Relaxation rate of a birth–death process with stimulated and spontaneous emission

A count n = 0, 1, 2, … rises by one at rate b(n) = 4(n + 1) (stimulated and spontaneous emission) and falls by one at rate d(n) = n + 0.25n(n − 1) + 0.1n(n − 1)(n − 2) (decay + pairwise competition + three-body loss). Bound the generator's gap Δ, with no cut-off on n.

Bounds are rounded outwards (lower ones down, upper ones up), and the constant B in Hardy's inequality is rounded up. Percentages come from the printed bounds.

For any observable f, the differences f(n+1) − f(n) decay under a tridiagonal matrix whose row n is −d(n), a(n) = b(n) + d(n+1), −b(n+1). Constants drop out, so its lowest level is Δ. A positive trial vector with successive ratios v(n) gives Chen's Barta-type bound Δ ≥ inf κ(n), κ = a(n) − d(n)/v(n−1) − b(n+1)v(n).
With v = 1, κ = 0.3n² + 0.2n − 3, and runs −3, −2.5, −1.4, 0.3, 2.6, 5.5, …. Its least value is at n = 0, and gives no bound.

From π(n+1)/π(n) = b(n)/d(n+1), the equilibrium π runs 0.0032, 0.013, 0.041, 0.097, 0.165, 0.206, 0.194, 0.141, 0.081, 0.038, 0.014, 0.0046, …, with median 5. Hardy's inequality gives Δ ≥ 1/(4B), where B is the largest product of a tail's probability and the resistance Σ1/(πb) between it and the median. From the unrounded π, the largest on each side are 0.003217 × 90.40 for n ≤ 0 and 0.2808 × 0.3862 for n ≥ 7. So Δ ≥ 1/(4 × 0.291) ≥ 0.859.

To force κ ≥ x, take p(n) = b(n+1)v(n) from the pivots p(n) = a(n) − x − b(n)d(n)/p(n−1):
n | b | d | a | p at x = 2.91, rounded down | at 2.92, up
0 | 4 | 0 | 5 | 2.09 | 2.08
1 | 8 | 1 | 10.5 | 3.762 | 3.734
2 | 12 | 2.5 | 17.1 | 6.215 | 6.146
3 | 16 | 5.1 | 25.4 | 9.36 | 9.204
4 | 20 | 9.4 | 36 | 13 | 12.66
5 | 24 | 16 | 49.5 | 17.05 | 16.25
6 | 28 | 25.5 | 66.5 | 21.71 | 19.65
7 | 32 | 38.5 | 87.6 | 27.94 | 21.99
8 | 36 | 55.6 | 113.4 | 38.85 | 19.46
9 | 40 | 77.4 | 144.5 | 61.89 | −17.51
10 | 44 | 104.5 | 181.5 | – | –
As p(9) ≥ b(10), continue with v = 1. Then κ(10 + j) − 2.91 ≥ 0.3j² + 6.2j + 26.09 ≥ 0, so Δ ≥ 2.91. The pivot −17.51 shows that a finite block has a level at or below 2.92, so Δ ≤ 2.92.

The same two tests, with x optimized:
pivots kept | tail v | Δ ≥ | Δ ≤ | width over the best upper bound | seconds
2 | 1 | none | 3.81 | – | 0.04
4 | 1 | none | 3.18 | – | 0.04
6 | 1 | 2.35 | 3.002 | 22% | 0.03
8 | 1 | 2.887 | 2.937 | 1.7% | 0.03
10 | 1 | 2.9147 | 2.9189 | 0.14% | 0.03
12 | 1 | 2.91631 | 2.91654 | 0.0079% | 0.04
14 | 1 | 2.91637 | 2.91639 | <0.001% | 0.04

So 2.91637 ≤ Δ ≤ 2.91639, a width of under 0.001% of the upper bound. Hardy reaches 29% of that bound. The test function n has ⟨b⟩/Var n ≈ 25.73/3.730, about 2.37 times that bound (uncertified).